Enclosing the natural occupation numbers of morpholine

Morpholine, C₄H₉NO, has the SMILES C1COCCN1, whose order numbers its heavy atoms. The conformer taken has these (x, y, z) in Å and their images under x → −x: C1 (−1.21, −0.23, 0.58), C2 (−1.17, 0.23, −0.88), O3 (0, −0.24, −1.53), N6 (0, 0.27, 1.25), H on C1 (−1.28, −1.34, 0.60), H on C1 (−2.09, 0.18, 1.08), H on C2 (−2.02, −0.18, −1.44), H on C2 (−1.22, 1.33, −0.91), H on N6 (0, −0.02, 2.22). Ĥ is the Coulomb Hamiltonian of 8 electrons (40 more are frozen) in 8 orbitals: 9a″² 13a′² 14a′² 15a′² of Hartree–Fock (RHF) in cc-pVDZ, and the span of their 4 most occupied MP2 natural virtuals. Its rounded integrals define a finite-basis problem, not the continuum one. Energies are in mEh, with totals counted from E(RHF) = −286.018 Eh. The Fock levels are 9a″ −486 (33% on H), 13a′ −454 (42% on O3), 14a′ −411 (47% on O3), 15a′ −370 (63% on N6), 10a″ 652 (43% on N6), 16a′ 855, 17a′ 941 and 18a′ 956. Percentages are uncertified weights of orbitals on atoms (all H together) and, below, of vectors in excitations i → a of the RHF determinant (only the largest are listed).

ψ is the lowest of 924 ¹A′ states (in Cs), and n₁ ≥ … ≥ n₈ are the eigenvalues of its spin-summed one-electron density matrix. Given sharp floors L under its energy and β under the next level, bound them from the energies E and occupations of trial states φ: the normalized Møller–Plesset wavefunctions through a given order. Bounds are rounded outwards. Widths are taken from the printed bounds; other table entries, intermediate steps and diagnostics use unrounded values.

As an exception, sums of occupations come from their rounded bounds. The margin (±) from Weyl's inequality is rounded up.

The second ¹A′ level (77% 9a″ → 10a″), rounded down, is β = 818. A verified Cholesky factorization of Ĥ − β plus a rank-one term proves that only ψ lies below it (this step needs the whole matrix, and is not timed below). A converged Temple bound gives L ≈ −27.204. By Eckart, the angle between φ and ψ has sin²θ ≤ (E − L)/(β − L). Half of any orbital's occupation is a probability, sin²α, and no measurement separates two states by more than their angle, so α moves by at most θ. By min–max this holds for each n_k.

Order 1 lies 1.2695 above L, so θ ≤ arcsin √(1.2695/845.204) ≈ 0.03877. Its n₅ = 0.00545 has α = 0.0522, so ψ's lies between 2 sin²(0.0522 − θ) and 2 sin²(0.0522 + θ), in [0.0003, 0.0166]. Its n₄ = 1.99381 has α = 1.5151, so ψ's lies between 2 sin²(1.5151 − θ) and 2 sin²(1.5151 + θ), in [1.982, 2]. Weyl's inequality with the trace distance gives only n₅ = 0.0055 ± 0.0776, which does not even prove it positive. The last column divides by the uncertified true n₅ = 0.00890.
φ | dimension | ms to find φ | E − L | θ ≤ | true θ (uncertified) | n₄ of φ | of ψ | n₅ of φ | of ψ | width/n₅
RHF | 1 | <0.1 | 27.2 | 0.181 | 0.11 | 2 | [1.935, 2] | 0 | [0, 0.065] | 7.3
order 1 | 87 | 1 | 1.27 | 0.0388 | 0.026 | 1.9938 | [1.982, 2] | 0.0055 | [0.0003, 0.0166] | 1.8
order 2 | 625 | 2 | 0.0807 | 0.00978 | 0.0066 | 1.9909 | [1.9880, 1.9934] | 0.0080 | [0.0057, 0.0107] | 0.56
order 3 | 913 | 3 | 0.00583 | 0.00263 | 0.0018 | 1.9900 | [1.9892, 1.9908] | 0.0087 | [0.0080, 0.0095] | 0.17
order 4 | 924 | 4 | 0.000454 | 0.000733 | 0.00050 | 1.9898 | [1.98959, 1.99001] | 0.0089 | [0.00866, 0.00906] | 0.045

With order 4's θ ≤ 0.000733:
occupation | φ's natural orbital | in φ | α | in ψ
n₁ | 100% 9a″ | 1.99655 | 1.52926 | [1.99642, 1.99668]
n₂ | 70% 13a′ | 1.99504 | 1.52095 | [1.99488, 1.99519]
n₃ | 44% 14a′ | 1.99290 | 1.51120 | [1.99272, 1.99308]
n₄ | 68% 15a′ | 1.98980 | 1.49932 | [1.98959, 1.99001]
n₅ | 49% 16a′ | 0.00886 | 0.06661 | [0.00866, 0.00906]
n₆ | 83% 17a′ | 0.00725 | 0.06026 | [0.00707, 0.00744]
n₇ | 51% 16a′ | 0.00496 | 0.04983 | [0.00481, 0.00511]
n₈ | 100% 10a″ | 0.00463 | 0.04813 | [0.00448, 0.00478]

The weak occupations, from n₅ on, add up to [0.0250, 0.0264], while 8 less the others gives [0.0250, 0.0264]. Provably none lies between 0.02 and 1.98, a common rule for choosing active orbitals. Lowering L by 0.1 would widen n₅ to [0.0062, 0.0120], by 1 to [0.002, 0.021] and by 10 to [0, 0.061].